Quantum bond vibrations in a C₁₈H₁₂ skeleton with two five-membered rings, one seven-membered ring and one eight-membered ring

In a Su–Schrieffer–Heeger model without Coulomb terms, 18 π electrons in all, each of spin ½, move on 18 carbon atoms, bonded along 1–2–3–4–5–6–7–8–1, 3–13–12–11–4, 5–9–10–11, 9–18–17–16–15–14–10. The one-electron matrix h has −t on each of the 21 bonds, and each t is the coordinate of its own untruncated oscillator, with the potential (t − 1)²/κ and the quantum ω. In units of an unstrained bond's hopping, κ = 0.8 and ω = 0.2. Enclose the ground energy E, counted from the free oscillators' zero-point energy.

Bounds are rounded outwards (lower ones down, upper ones up), and both terms of a bond's energy are rounded so as to lower it. The tables' gaps come from the printed numbers.

At t = 1, det(x + h) = (x − 1)(x¹⁷ + x¹⁶ − 20x¹⁵ − 20x¹⁴ + 160x¹³ + 156x¹² − 661x¹¹ − 615x¹⁰ + 1507x⁹ + 1311x⁸ − 1855x⁷ − 1481x⁶ + 1087x⁵ + 791x⁴ − 201x³ − 143x² − 3x + 1). The occupied Hückel levels are −2.568, −2.002, −1.784, −1.624, −1.365, −1.116, −1.000, −0.584, −0.072, which before rounding give −24.231. A Lewis structure that doubles 1–2, 3–4, 5–6, 7–8, 9–18, 10–11, 12–13, 14–15, 16–17, at t = 1.8, gives E ≤ −9·2.8 = −25.2.

At any geometry the electrons' energy is at least −tr|X|, with X = h − μ, and tr|X| ≤ tr(A + XA⁻¹X)/2 for every matrix A > 0. That is quadratic in the t's, so H lies above a set of softened harmonic oscillators. For μ = 0 and a diagonal A, each atom adds −A/2. A bond gains −ct², with c the mean of 1/A on its two atoms, and its ground energy is −c/(1 − κc) + (ω/2)(√(1 − κc) − 1).
A = 2.3, as in McClelland's bound, gives E ≥ −18·1.15 − 21(0.6667 + 0.0193) = −35.106. Better, take A = 2.2 on the twelve atoms with two bonds and 2.6 on the six atoms with three bonds:
nine bonds of type 2–2: c = 5/11, 1 − κc = 7/11, energy −0.7143 − 0.0203
six bonds of type 2–3: c = 60/143, 1 − κc = 95/143, energy −0.6316 − 0.0185
six bonds of type 3–3: c = 5/13, 1 − κc = 9/13, energy −0.5556 − 0.0168
So E ≥ −(12·2.2 + 6·2.6)/2 − 9·0.7346 − 6·0.6501 − 6·0.5724 = −34.9464.

From above, relaxing the bonds to t = 1 + κp, with p the bond order, moves the levels to −3.65, −2.96, −2.66, −2.40, −2.01, −1.68, −1.48, −0.86, −0.30, at an elastic cost of 5.949. From the unrounded levels, that determinant gives E ≤ −30.040, and mixing in states with one phonon and one electron–hole pair gives E ≤ −30.193 (40 ms). The unrounded levels' HOMO–LUMO gap goes from 0.180 to 0.610. The tables give upper minus lower bound relative to the upper bound's gain over Hückel, here 5.962. The choice A = |X|, with μ at the Fermi level, makes the inequality exact at one geometry. At the relaxed one its diagonal is 1.94, 1.89, 2.17, 2.12, 2.19, 1.81, 1.95, 1.89, 2.17, 2.17, 2.21, 1.89, 1.93, 1.91, 1.95, 1.93, 1.95, 1.91. The first two rows are worked above, and the last bound is a separate certificate with a full matrix A.
A | E ≥ | gap
a number | −35.106 | 82%
by number of bonds | −34.9464 | 80%
|X| with every t ≈ 1.46 | no bound: the oscillators are unstable | undefined
|X| at the relaxed geometry | no bound: the oscillators are unstable | undefined
optimized (30 ms) | −30.941 | 13%

The optimized A leaves frequencies of 0.29 to 0.83 times ω. Against the determinant it loses 0.901, 16% of that in the potential's minimum and 84% in zero-point energy, while the phonon admixture gains 0.153. Uncertified:
bonds | Hückel p | relaxed t | mean t in the lower bound
1–2 | 0.68 | 1.70 | 1.52
1–8 | 0.58 | 1.29 | 1.47
2–3 | 0.52 | 1.26 | 1.42
3–4 | 0.50 | 1.48 | 1.36
3–13 | 0.53 | 1.46 | 1.41
4–5 | 0.39 | 1.24 | 1.35
4–11 | 0.60 | 1.46 | 1.46
5–6 | 0.60 | 1.63 | 1.45
5–9 | 0.53 | 1.31 | 1.39
6–7 | 0.61 | 1.32 | 1.50
7–8 | 0.65 | 1.68 | 1.49
9–10 | 0.45 | 1.41 | 1.35
9–18 | 0.57 | 1.50 | 1.46
10–11 | 0.45 | 1.33 | 1.36
10–14 | 0.64 | 1.49 | 1.49
11–12 | 0.51 | 1.45 | 1.39
12–13 | 0.73 | 1.56 | 1.58
14–15 | 0.61 | 1.53 | 1.50
15–16 | 0.67 | 1.50 | 1.51
16–17 | 0.60 | 1.52 | 1.49
17–18 | 0.68 | 1.51 | 1.52

one change | range of relaxed t | E ≥, relaxed A | E ≥, optimized A | E ≤ | gap
ω = 0.03 | as above | unstable | −30.240 | −30.065 | 3.0%
ω = 0.3 | as above | unstable | −31.306 | −30.257 | 17%
ω = 0.5 | as above | unstable | −31.974 | −30.370 | 26%
ω = 1 | as above | unstable | −33.446 | −30.591 | 45%
κ = 0.1 | 1.04 to 1.07 | −25.148 | −25.121 | −24.978 | 19%
κ = 0.2 | 1.07 to 1.15 | −26.062 | −25.979 | −25.722 | 17%
κ = 0.3 | 1.11 to 1.22 | unstable | −26.822 | −26.463 | 16%
κ = 1.2 | 1.37 to 2.06 | unstable | −34.200 | −33.246 | 11%
κ = 1.5 | 1.44 to 2.35 | unstable | −36.653 | −35.577 | 9.5%